Three electrons in a double well, in one dimension

Three electrons (ħ = m = 1) move in the continuum on the whole line, in the potential v(x) = −4 exp(−(x + 1.25)²/0.5625) − 5 exp(−(x − 1.25)²/0.5625). They have the softened Coulomb repulsion w(r) = 1/√(r² + 1). E is the lowest doublet.

Bounds, including those on v and orbital energies, are rounded outwards (lower ones down, upper ones up). Gaps come from the printed numbers.

Cutting the line at ±5 with Neumann conditions can only lower E, and v ≥ −0.001 outside. With one, two or three electrons out there, their repulsion dropped and the rest bounded as below, the energy is at least −5.593 − 0.001 = −5.594, −3.234 − 2 × 0.001 = −3.236 or −3 × 0.001 = −0.003. So a lower bound for |x| < 5 holds on the whole line, up to −5.594.

Inside the cuts, orbitals 1 to 4 have energies of at least −3.234, −2.454, −0.626, −0.092. Dropping w gives E ≥ −2 × 3.234 − 2.454 = −8.922.

A preliminary trial state gives E ≤ −7.26. Bazley's inequality w ≥ P[P(w + c)⁻¹P]⁻¹P − c holds for any projection P and shift c > 0. If P keeps the orbital products with energy under the cutoff −7.26 + 3c, all others stay at or above −7.26, and a finite matrix gives the bound. Projected singly, the pairs in the orbitals (1,1,2), even or odd under exchange, would trade means for harmonic means:
pair | number | ⟨w⟩ | 1/⟨1/(w + 0.3)⟩ − 0.3
(1,1) even | 1 | 0.885 | 0.869
(1,2) odd | 1.5 | 0.396 − 0.005 ≈ 0.391 | 0.379
(1,2) even | 0.5 | 0.396 + 0.005 ≈ 0.401 | 0.385
First order is about −8.922 + 0.885 + 1.5 × 0.391 + 0.5 × 0.401 ≈ −7.250. The cutoff −6.36 keeps four doublets and gives −7.285. The best trial state's main configurations in the first eight orbitals have these uncertified weights.
orbitals | energy | in that matrix's lowest state | in the best trial state
(1,1,2) | −2 × 3.234 − 2.454 = −8.922 | 0.9969 | 0.9949
(1,1,3) | −2 × 3.234 − 0.626 = −7.094 | 0.0022 | 0.0022
(1,1,4) | −2 × 3.234 − 0.092 = −6.560 | 0.0009 | 0.0013
(1,2,3) | −3.234 − 2.454 − 0.626 = −6.314 | left out | 0.0008
(1,2,4) | −3.234 − 2.454 − 0.092 = −5.780 | left out | 0.0003
all others | – | under 0.0005 | 0.0005

Rayleigh–Ritz with walls at ±5 gives upper bounds, and gaps are relative to w's effect, 1.66.
c | cutoff | Neumann states | lower | upper | gap | time
0.3 | −6.36 | 4 | −7.285 | −7.258 | 1.6% | 20 ms
0.5 | −5.76 | 10 | −7.274 | −7.261 | 0.78% | 30 ms
1 | −4.26 | 26 | −7.2685 | −7.2626 | 0.36% | 30 ms
2 | −1.26 | 98 | −7.26486 | −7.26404 | 0.049% | 40 ms
3 | 1.74 | 248 | −7.26441 | −7.26418 | 0.014% | 60 ms
7 | 13.74 | 1290 | −7.264266 | −7.264251 | 0.00090% | 0.88 s
So −7.264266 ≤ E ≤ −7.264251. Removing electrons in turn (the least spin is lowest, by Lieb–Mattis) leaves two electrons in [−5.59242, −5.59241], costing 1.671831 to 1.671856, then one electron in [−3.23388, −3.23387], costing 2.35853 to 2.35855.

Other repulsions give:
w | E
0.1/√(r² + 1) | [−8.75463, −8.75462]
0.25/√(r² + 1) | [−8.50477, −8.50475]
0.5/√(r² + 1) | [−8.08968, −8.08965]
1.5/√(r² + 1) | [−6.44521, −6.44487]